37 electrons with spin and two valleys in a two-dimensional parabolic dot

N = 37 electrons with spin and two valleys have H = Σ½(pᵢ² + rᵢ²) + ΣV(rᵢⱼ) on ℝ², in oscillator units, with V = 0.25/r for each of 666 pair distances r. E is the ground-state energy.

Bounds are rounded outwards (lower ones down, upper ones up), and the constants in the tangent bound in the safe direction. Gaps come from the printed numbers.

Filling shells gives 4 × 1 + 8 × 2 + 12 × 3 + 13 × 4 = 108 for V = 0, of which 107 is internal. Keeping fractions x of the internal kinetic energy and y of the trap leaves 107√(xy).

Tangent: convexity in r² gives 1/r ≥ 3/(2 × 2.8) − r²/(2 × 2.8³). Over 666 pairs that uses 37 × 0.25/2.8³ ≤ 0.42138 of the trap, so E ≥ 1 + 107√0.57862 + 249.75/2.8, at least 171.58.

Pairs: give them 0.1 of the kinetic energy and 0.5 of the trap, as 0.2p²/37 + 0.5r²/74 + 0.25/r each. Its levels are certified to be at least 0.1522 if even and 0.1530 if odd, and the Young diagram [4⁹,1] allows the most even pairs, (666 − 99)/2 = 283.5. So E ≥ 1 + 107√(0.9 × 0.5) + 283.5 × 0.1522 + 382.5 × 0.1530 ≥ 174.44. Giving them everything, as Hall and Post do, yields 155.64.

Onsager: centre a countercharge 37 on the centre of mass, ρ = 0, with surface density ∝ √(3.55² − ρ²). In the plane its potential is at least 27.75π(1 − ρ²/25.205)/3.55, and its self-energy is 410.7π/3.55. Spreading each electron on a sphere of radius 3.55/√111 costs at most √111/3.55. As field energy is positive, ΣV + 0.48716 × ½Σρᵢ² ≥ 0.25 × (545.177 − 109.808) up to rounding, so E ≥ 1 + 107√0.51284 + 108.842, at least 186.46.

From above, average the C(16, 13) determinants of least quanta at internal frequency Ω. By relative quanta q, with 1/r in units of √(πΩ/2):
q | pairs | ⟨1/r⟩ | product
0 | 873/8 | 1 | 109.125
1 | 6545/32 | 1/2 | 102.266
2 | 3573/32 | 1/2 | 55.828
3 | 2189/16 | 3/8 | 51.305
4 | 843/16 | 3/8 | 19.758
5 | 1365/32 | 5/16 | 13.330
6 | 273/32 | 5/16 | 2.666
The sum is 354.278, so the energy is 1 + 53.5(Ω + 1/Ω) + 111.005√Ω, and Ω = 0.66 gives E ≤ 207.56.

Relative to the shift 207.56 − 108, the gaps are 36% for the tangent, 33% for pairs and 21% for Onsager, so 186.46 ≤ E ≤ 207.56.

For other N:
N | free | tangent point | tangent bound | radius | Onsager | Ω | upper
18 | 38 | 2.35 | 55.31 | 3.05 | 56.98 | 0.72 | 65.39
36 | 104 | 2.8 | 164.49 | 3.55 | 178.38 | 0.67 | 198.76
38 | 112 | 2.8 | 178.75 | 3.55 | 194.65 | 0.66 | 216.47
74 | 304 | 3.4 | 519.34 | 4.25 | 590.71 | 0.62 | 640.67